Using the spin of an open shell in a 2-RDM bound: 5 electrons in 6 orbitals of CuClF

CuClF, linear at the metal. It lies along z. We keep 5 electrons in 6 localized ROHF/def2-SVP orbitals of the doublet, and freeze the other 50. Filled in the mean field: 1 = dxy(Cu), 2 = dx²−y²(Cu). Half filled: 3 = dz²(Cu). Empty: 4 = outer dx²−y²(Cu), 5 = outer dxy(Cu), 6 = outer dz²(Cu). Outer orbitals lie beyond the valence shells.

H = Σ h_pq E_pq + ½ Σ (pq|rs)(E_pq E_rs − δ_qr E_ps), where E_pq = a_p†a_q + b_p†b_q, and a and b annihilate up and down electrons. Our bounds are for this finite model, defined by these rounded integrals, with h_pq = h_qp, (pq|rs) = (qp|rs) = (rs|pq) and all others zero. All energies are in millihartree.
h11 = −4828, h22 = −4828, h33 = −4563, h44 = −1812, h55 = −1812, h66 = −1382, h15 = 938, h24 = 938, h36 = 791
(11|11) = 1073, (11|22) = 1027, (11|33) = 953, (11|44) = 618, (11|55) = 634, (11|66) = 582, (22|22) = 1073, (22|33) = 953, (22|44) = 634, (22|55) = 618, (22|66) = 582, (33|33) = 1021, (33|44) = 586, (33|55) = 586, (33|66) = 597, (44|44) = 504, (44|55) = 479, (44|66) = 448, (55|55) = 504, (55|66) = 448, (66|66) = 458
(12|12) = 23, (13|13) = 45, (14|14) = 7, (15|15) = 124, (16|16) = 13, (23|23) = 45, (24|24) = 124, (25|25) = 7, (26|26) = 13, (34|34) = 14, (35|35) = 14, (36|36) = 106, (45|45) = 12, (46|46) = 28, (56|56) = 28
(11|15) = −255, (11|24) = −240, (11|36) = −203, (22|15) = −240, (22|24) = −255, (22|36) = −203, (33|15) = −216, (33|24) = −216, (33|36) = −234, (44|15) = −78, (44|24) = −75, (44|36) = −67, (55|15) = −75, (55|24) = −78, (55|36) = −67, (66|15) = −74, (66|24) = −74, (66|36) = −74
(12|14) = −8, (12|25) = −8, (12|45) = 8, (13|16) = −11, (13|35) = −10, (13|56) = 21, (14|25) = 7, (14|45) = 1, (15|24) = 110, (15|36) = 94, (16|35) = 13, (16|56) = 4, (23|26) = −11, (23|34) = −10, (23|46) = 21, (24|36) = 94, (25|45) = 1, (26|34) = 13, (26|46) = 4, (34|46) = 7, (35|56) = 7

How cheaply can we narrow the window on the energy E of the lowest doublet, and how much comes from its spin alone? The variational 2-RDM (two-electron reduced density matrix) lower bound, or bootstrap, is a semidefinite program. Its unknowns are the one- and two-body moments (expectation values), and it minimizes ⟨H⟩ under conditions that the true state meets. The moments that it finds, the minimizer, need not be those of any state. They can be taken real, and averaged over spin rotations and the changes of orbitals' signs that leave H unchanged. For an open shell, averaging over rotations makes the program smaller but the bound weaker. We start with the sum rules ⟨N⟩ = 5, ⟨E_pq N⟩ = 5⟨E_pq⟩ and ⟨S²⟩ = ¾, and with ⟨O†O⟩ ≥ 0 for every O that removes two electrons (the P condition), adds two (Q) or moves one (G). Our plan from the start is to take the state with Sz = S in place of the average over rotations. In the first step we compare that with some cheap conditions, and then we set a target for the gap. At each later step we try further conditions, going on to larger ones, up to a limit, if none gains much. We shortlist them by their results, and from that list keep the cheapest that meets the target, or else the cheapest that gains at least two thirds as much as the best.

For orbital 1, say, α1 = a1†a1, β1 = b1†b1, α1′ = 1 − α1, n1 = E11, m1 = 2 − n1, q1 = n1 − 1, S1 is its spin, and z1, s1 and d1 project on zero, single and double occupation. A configuration lists the number of electrons in each orbital. The upper bound comes from a trial state, here the lowest doublet eigenvector, at −13975.466. Its main configurations, with their weights rounded down, are 221000 99.0%, 111110 0.36%, 201200 0.12%, 021020 0.12%, 210101 0.10%, 120011 0.10%. Numbers are computed in floating point unless they are called proved. Proved bounds are rounded outwards. Unproved energies and gains can be off by 1 in their last digit, as we round them so that they add up. Working uses the printed numbers, an expectation value given without working uses the unrounded moments, and a 0 may be a small number rounded.

Step 1. P, Q and G give −13977.300, which leaves a gap of 1.834. We show a few of the moments, rounded, in units of 10⁻⁵. We mostly pick ones that differ a lot from the trial state's, or that a test below depends on.
moment | meaning | trial state | minimizer
q3 | excess electrons in dz²(Cu) | −205 | 175
s3 | dz²(Cu) singly occupied | 99778 | 99810
m1n5 | holes in dxy(Cu) times electrons in outer dxy(Cu) | 1049 | 1204
m2n4 | holes in dx²−y²(Cu) times electrons in outer dx²−y²(Cu) | 1049 | 1204
S3·S6 | spin correlation of dz²(Cu) and outer dz²(Cu) | 0 | −123
E61E53 | electrons from dxy(Cu) to outer dz²(Cu) and from dz²(Cu) to outer dxy(Cu) | 1565 | 615
E62E43 | electrons from dx²−y²(Cu) to outer dz²(Cu) and from dz²(Cu) to outer dx²−y²(Cu) | 1565 | 615
Against the trial state, the minimizer changes the terms of H that move no electrons by +2.54. Among the others, it saves most on moving two electrons from dxy(Cu) and dz²(Cu) to outer dxy(Cu) and outer dz²(Cu) (−1.24), then two electrons from dx²−y²(Cu) and dz²(Cu) to outer dx²−y²(Cu) and outer dz²(Cu) (−1.24), then a pair from dxy(Cu) to outer dxy(Cu) (−0.69).

To find the numbered tests, we scan thousands of simple inequalities and equations at the minimizer, and pick a few that it breaks, favouring short ones with a large estimated gain.

(1) An odd number of electrons in dxy(Cu), dx²−y²(Cu), outer dx²−y²(Cu) and outer dxy(Cu) leaves a net spin. With Y = m1 + m2 − n4 − n5 − 1 and T = S1 + S2 + S4 + S5, Y + 2Tz is odd, so its square is at least 1, and averaging over rotations gives 3Y² + 4T² ≥ 3.
⟨Y²⟩ = ⟨1 − m1 − m2 + 3 n4 + 3 n5 + 2 z1 + 2 z2 + 2 d4 + 2 d5 + 2 m1m2 − 2 m1n4 − 2 m1n5 − 2 m2n4 − 2 m2n5 + 2 n4n5⟩ = 100000 − 1046 − 1046 + 3(823) + 3(823) + 2(222) + 2(222) + 2(161) + 2(161) + 2(353) − 2(389) − 2(1204) − 2(1204) − 2(389) + 2(340) = 99392
⟨T²⟩ = ⟨¾ s1 + ¾ s2 + ¾ s4 + ¾ s5 + 2 S1·S2 + 2 S1·S4 + 2 S1·S5 + 2 S2·S4 + 2 S2·S5 + 2 S4·S5⟩ = ¾(601) + ¾(601) + ¾(502) + ¾(502) + 2(−19) + 2(22) + 2(−332) + 2(−332) + 2(22) + 2(−17) = 342.5
⟨3Y² + 4T² − 3⟩ = 3(99392) + 4(342.5) − 300000 = −454, which is impossible. The trial state gives 221. Mixing in 454/675 ≈ 67% of the trial state would repair it, so alone it can close at most that much of the gap.

(2) X = q3 + n6, the electrons in dz²(Cu) and outer dz²(Cu) less 1, takes integer values, so X² ≥ X.
⟨X⟩ = ⟨q3 + n6⟩ = 175 + 270 = 445
⟨X²⟩ = ⟨1 + n6 − s3 + 2 d6 + 2 q3n6⟩ = 100000 + 270 − 99810 + 2(19) + 2(−106) = 286
⟨½X(X − 1)⟩ = ½(286) − ½(445) = −79.5, which is impossible. The trial state gives 10.7.

Erdahl's T1 condition is ⟨O†O + OO†⟩ ≥ 0 for any sum O of products of three annihilators. The three-body terms cancel. T2 is like T1, but for products of a creator followed by two annihilators. Braces limit O to some orbitals. Three sets in braces give the orbitals for each of O's three factors. Doublet or quartet limits O to that spin. We can ask that a few orbitals have a positive reduced density matrix, with only the electron numbers and spins that the other orbitals can complete. Its higher moments are new unknowns, shared with any other condition on those orbitals.
A condition's cost is its number of Lagrange multipliers: one for an equation or inequality, and r(r + 1)/2 for each spin block with r rows, which makes 2034 for P, Q and G. Its least eigenvalue is that of its matrix at the current minimizer, in the moments' units, with a row for each distinct product of operators. Its gain is the rise in the bound when we add it and solve again. A density matrix has a row for each allowed state. Higher moments are chosen to make the least eigenvalue as large as possible, even where kept conditions share them.
Instead of averaging over rotations, we can take the member |ψ⟩ of the multiplet with Sz = S. Its up and down moments are then separate unknowns, the sum rules say that N↑ − 3, N↓ − 2 and S₊ = Σ a_p†b_p annihilate it, and each block has one change in Sz instead of one spin.
To search for good orbitals for a type of condition, we estimate the gains of many choices, solve with up to three of the most promising, and list the best. Other candidates may just take the orbitals of a numbered test. In all we solve with 14 conditions, and list 9.
condition | cost | least eigenvalue | gain
(1) alone | 1 | – | 0.043
(2) alone | 1 | – | 0.019
(2) for every choice of orbitals | 15 | – | 0.019
quartet T1 | 210 | −9.7 | 0.023
T1 on {3,5}{1,2,5}{1,3,6} | 396 | −101 | 0.092
density matrix of {1,2,4,5} | 846 | −1.2 | 0.412
T1 on {1,2,3,5,6} | 875 | −111 | 0.161
T2 on {1,2,4,5}†{1,2}{2,4,5} | 1200 | −16 | 0.081
P, Q and G for Sz = S | 5772 | – | 1.521
Taking Sz = S gains most in this table, but we put a low cap on the others' cost. Adding all of T1 instead would gain 0.938 at a cost of 2695. As planned, we take Sz = S from now on, and the gap falls to 0.313. We set a target of 0.04.

Step 2.
moment | meaning | trial state | minimizer
q3 | excess electrons in dz²(Cu) | −205 | −90
s3 | dz²(Cu) singly occupied | 99778 | 99673
α1 − β1 | spin density of dxy(Cu) | 49 | 104
α3 − β3 | spin density of dz²(Cu) | 99749 | 99637
E51² | a pair from dxy(Cu) to outer dxy(Cu) | −7176 | −7445

The negative eigenvalues of the whole T1 matrix, over spin orbitals, add up to −175 in those units, with most weight on products of the orbitals 126 (18%), 345 (9%), 124 (4%) and 125 (4%). Those of T2 add up to −796, led by 4†16 (4%), 5†26 (4%), 4†26 (4%) and 5†16 (4%).

(3) In a doublet, the spins of dx²−y²(Cu) and dz²(Cu) are correlated equally along every axis, since S2·S3 − 3 S2z S3z has spin 2, which can't couple ½ to ½.
⟨S2·S3 − 3 S2z S3z⟩ = ⟨½ α2′α3 − ½ β2′α3 − ½ α2′β3 − a2†b3†b2a3 + ½ β2′β3⟩ = ½(326) − ½(403) − ½(10) − (−3) + ½(72) = −4.5, which is impossible.

Spin-resolved P, Q and G count only the part of O|ψ⟩ whose spin equals its Sz = M ≥ 0. With O′ = [S₊, O] and O″ = [S₊, O′], its squared norm is ⟨O†O⟩ − ⟨O′†O′⟩/(2M + 2) + ⟨O″†O″⟩/(2(2M + 2)(2M + 3)). The quadrupole sum rules say that all two-body operators of spin 2 have zero expectation in a doublet.
We solve with 11 conditions, and list 8.
condition | cost | least eigenvalue | gain
T1 on {1,2,4} | 92 | −0.38 | 0.000
quadrupole sum rules | 120 | – | 0.023
T2 on {4,5}†{1,2}{4,5} | 672 | −3.2 | 0.015
T1 on {1,5}{2,4}{3,6} | 672 | −12 | 0.123
spin-resolved Q | 786 | 0 | 0.000
spin-resolved P | 786 | −1.7 | 0.005
density matrices of {1,4,5}, {1,5,6}, {2,4,5} and {2,4,6} | 872 | – | 0.034
spin-resolved G | 3294 | −7.0 | 0.059
We keep T1 on {1,5}{2,4}{3,6}, and the gap falls to 0.190.

Step 3. The unit is now 10⁻⁶.
moment | meaning | trial state | minimizer
q3 | excess electrons in dz²(Cu) | −2053 | −1406
s3 | dz²(Cu) singly occupied | 997784 | 997177
α1 − β1 | spin density of dxy(Cu) | 493 | 820
α3 − β3 | spin density of dz²(Cu) | 997494 | 996797
E51² | a pair from dxy(Cu) to outer dxy(Cu) | −71761 | −73418

The negative eigenvalues of T1 add up to −858, led by 115 (14%), 224 (14%), 336 (7%) and 136 (5%). Those of T2 add up to −3913, led by 4†16 (3%), 5†26 (3%), 1†24 (3%) and 2†15 (3%).

(4) In a doublet, the spins of dxy(Cu) and dx²−y²(Cu) are correlated equally along every axis, since 3 S1z S2z − S1·S2 has spin 2, which can't couple ½ to ½.
⟨3 S1z S2z − S1·S2⟩ = ⟨½ α1′α2′ − ½ β1′α2′ − ½ α1′β2′ + a1†b2†b1a2 + ½ β1′β2′⟩ = ½(865) − ½(1165) − ½(1165) + 184 + ½(956) = −70.5, which is impossible.

(5) This tests the amplitude for moving two electrons from dxy(Cu) and outer dx²−y²(Cu) to dx²−y²(Cu) and outer dxy(Cu) with the T2 operators u = b1†a2a4, v = b1†a3a6, w = b2†a1a4 and x = b2†a2a5, writing (u,v) for ⟨u†v + vu†⟩.
(u,u) = ⟨β1′α2α4 + β1α2′α4′⟩ = ⟨α2′ − β1′α2′ + β1′α4 − α2′α4⟩ = 3747 − 1165 + 1128 − 3707 = 3
(v,v) = ⟨β1′α3α6 + β1α3′α6′⟩ = ⟨1 − β1′ − α3 − α6 + β1′α3 + β1′α6 + α3α6⟩ = 1000000 − 4566 − 997696 − 2217 + 3808 + 706 + 100 = 135
(w,w) = ⟨α1β2′α4 + α1′β2α4′⟩ = ⟨α1′ − α1′β2′ − α1′α4 + β2′α4⟩ = 3747 − 1165 − 847 + 1579 = 3314
(x,x) = ⟨α2β2′α5 + α2′β2α5′⟩ = ⟨α2′ − α2′β2′ − α2′α5 + β2′α5⟩ = 3747 − 1490 − 847 + 1128 = 2538
(u,v) = ⟨a3†a6†a4a2⟩ = −68
(u,w) = ⟨−a2†b2†b1a1⟩ = −230
(u,x) = ⟨−a5†b1†b2a4⟩ = 135
(v,w) = 0
(v,x) = 0
(w,x) = ⟨a2†a5†a4a1⟩ = −2822
For O = 2u + v + w + x, (O,O) = 4(3) + 135 + 3314 + 2538 + 4(−68) + 4(−230) + 4(135) + 2(0) + 2(0) + 2(−2822) = −297, which is impossible. The trial state gives 12.

We solve with 26 conditions, and list 12. From a long list like this one we also drop some at random, but never the best of all.
condition | cost | least eigenvalue | gain
(5) alone | 1 | – | 0.005
(5) with any coefficients | 10 | −52 | 0.006
quadrupole sum rules | 120 | – | 0.008
density matrix of {1,4,5} | 218 | – | 0.009
T1 on {1,2,4,5} | 620 | −56 | 0.020
spin-resolved Q | 786 | −0.04 | 0.000
spin-resolved P | 786 | −8.7 | 0.001
density matrices of {1,4,5}, {1,5,6}, {2,4,5} and {2,4,6} | 872 | – | 0.025
T1 on {1,2,3,5,6} | 2660 | −106 | 0.034
spin-resolved G | 3294 | −49 | 0.018
all of T1 | 8610 | −115 | 0.078
T2 on {1,2,3,4,5,6}†{1,3}{1,3,5,6} | 11436 | −56 | 0.010
We keep all of T1, and the gap falls to 0.112.

Step 4. The unit is now 10⁻⁵.
moment | meaning | trial state | minimizer
m1 | holes in dxy(Cu) | 788 | 797
m2 | holes in dx²−y²(Cu) | 788 | 797
α3 − β3 | spin density of dz²(Cu) | 99749 | 99745
α6 − β6 | spin density of outer dz²(Cu) | 214 | 216
E51E42 | electrons from dxy(Cu) to outer dxy(Cu) and from dx²−y²(Cu) to outer dx²−y²(Cu) | −11996 | −12073
Against the trial state, the minimizer changes the terms of H that move no electrons by +0.292. Among the others, it saves most on moving two electrons from dxy(Cu) and dx²−y²(Cu) to outer dx²−y²(Cu) and outer dxy(Cu) (−0.169), then a pair from dxy(Cu) to outer dxy(Cu) (−0.090), then a pair from dx²−y²(Cu) to outer dx²−y²(Cu) (−0.090).

The whole T1 matrix has hardly any negative part. The negative eigenvalues of T2 add up to −31, led by 4†24 (12%), 5†15 (12%), 4†25 (4%) and 5†14 (4%).

T2′ extends T2 by letting each of its two squares add its own single annihilators, on any of the same orbitals, to O.
We solve with 12 conditions, and list 11.
condition | cost | least eigenvalue | gain
quadrupole sum rules | 120 | – | 0.001
density matrix of {1,2,4} | 218 | – | 0.000
spin-resolved Q | 786 | 0.02 | 0.000
spin-resolved P | 786 | −0.05 | 0.000
density matrices of {1,2,3}, {1,2,4}, {1,2,5} and {1,2,6} | 872 | – | 0.001
T1 on {1,2,3,5,6} | 2660 | 0 | 0.000
spin-resolved G | 3294 | −0.15 | 0.001
T2′ on {1,2,3,4,5}†{4,5}{1,2,3,4,5,6} | 26876 | −3.0 | 0.057
T2 on {1,2,3,4,5,6}†{1,2,5}{2,4,5,6} | 33420 | −2.1 | 0.028
T2′ on {1,2,4,5,6}†{1,2,4,5}{1,2,4,5,6} | 35130 | −0.24 | 0.001
T2 on {1,2,3,4,5,6}†{1,4,5,6}{2,4,5,6} | 43062 | −2.3 | 0.051
The last addition has cut the gain of T1 on {1,2,3,5,6} from 0.034 to 0.000. We keep T2′ on {1,2,3,4,5}†{4,5}{1,2,3,4,5,6}, and the gap falls to 0.055.

Step 5. The unit is now 10⁻⁶.
moment | meaning | trial state | minimizer
q3 | excess electrons in dz²(Cu) | −2053 | −1975
s3 | dz²(Cu) singly occupied | 997784 | 997679
α1 − β1 | spin density of dxy(Cu) | 493 | 561
α3 − β3 | spin density of dz²(Cu) | 997494 | 997374
E51² | a pair from dxy(Cu) to outer dxy(Cu) | −71761 | −72199

The negative eigenvalues of T2 add up to −317, led by 6†36 (9%), 4†24 (5%), 5†15 (5%) and 3†36 (4%).

(6) In a doublet, the spins of dxy(Cu) and outer dxy(Cu) are correlated equally along every axis, since 3 S1z S5z − S1·S5 has spin 2, which can't couple ½ to ½.
⟨3 S1z S5z − S1·S5⟩ = ⟨−½ α1′α5 + ½ β1′α5 + ½ α1′β5 + a1†b5†b1a5 − ½ β1′β5⟩ = −½(3634) + ½(1486) + ½(1384) + 2404 − ½(4052) = −4, which is impossible.

condition | cost | least eigenvalue | gain
quadrupole sum rules | 120 | – | 0.005
spin-resolved P | 786 | −3.6 | 0.001
spin-resolved Q | 786 | −0.01 | 0.000
density matrices of {1,2,3}, {1,2,4}, {1,2,5} and {1,2,6} | 872 | – | 0.000
spin-resolved G | 3294 | −10 | 0.003
T2 on {1,2,3,4,5,6}†{1,4,5,6}{2,4,5,6} | 43062 | −5.8 | 0.002
The last addition has raised the gain of the quadrupole sum rules from 0.001 to 0.005. We keep the quadrupole sum rules, and the gap falls to 0.050.

Step 6. The unit is now 10⁻⁵.
moment | meaning | trial state | minimizer
q3 | excess electrons in dz²(Cu) | −205 | −199
s3 | dz²(Cu) singly occupied | 99778 | 99768
α1 − β1 | spin density of dxy(Cu) | 49 | 55
α3 − β3 | spin density of dz²(Cu) | 99749 | 99739
E51² | a pair from dxy(Cu) to outer dxy(Cu) | −7176 | −7211

The negative eigenvalues of T2 add up to −23, led by 6†36 (11%), 3†36 (6%), 4†24 (5%) and 5†15 (5%).

We solve with 6 conditions, and list 5.
condition | cost | least eigenvalue | gain
density matrix of {1,2,3} | 218 | – | 0.000
spin-resolved P | 786 | −0.28 | 0.001
spin-resolved Q | 786 | 0 | 0.000
spin-resolved G | 3294 | −0.84 | 0.003
T2′ on {1,2,3,4,5,6}†{1,2,3,4}{1,2,3,4,5} | 50532 | −1.3 | 0.030
We keep T2′ on {1,2,3,4,5,6}†{1,2,3,4}{1,2,3,4,5}, and the gap falls to 0.020.

That meets the target. All three spin-resolved conditions and the quadrupole sum rules, in place of our additions, would leave 0.217. Leaving out each addition in turn would lose 0.000, 0.003, 0.000, 0.001 and 0.030. So T2′ on {1,2,3,4,5}†{4,5}{1,2,3,4,5,6}, the costliest that the target can spare, could now be dropped, which would save 26876 and leave a gap of 0.020. For comparison, P, Q and G for Sz = S would leave 0.112 with all of T1 at a cost of 8610, or 0.006 with all of T2′ at a cost of 109632.

For the conditions that we kept, the Lagrange multipliers write H as a constant plus terms with nonnegative expectation values (a sum-of-squares certificate, too long to print). Rounding them and the trial state, checking in exact arithmetic and rounding the result outwards proves −13975.487 ≤ E ≤ −13975.466.
Evaluating the certificate in the trial state shows where the remaining gap is, rounded so as to add up: 0.002 in P, 0.001 in Q, 0.009 in G, 0.001 in all of T1, 0.001 in T2′ on {1,2,3,4,5}†{4,5}{1,2,3,4,5,6} and 0.006 in T2′ on {1,2,3,4,5,6}†{1,2,3,4}{1,2,3,4,5}. The other conditions have under 0.001 each.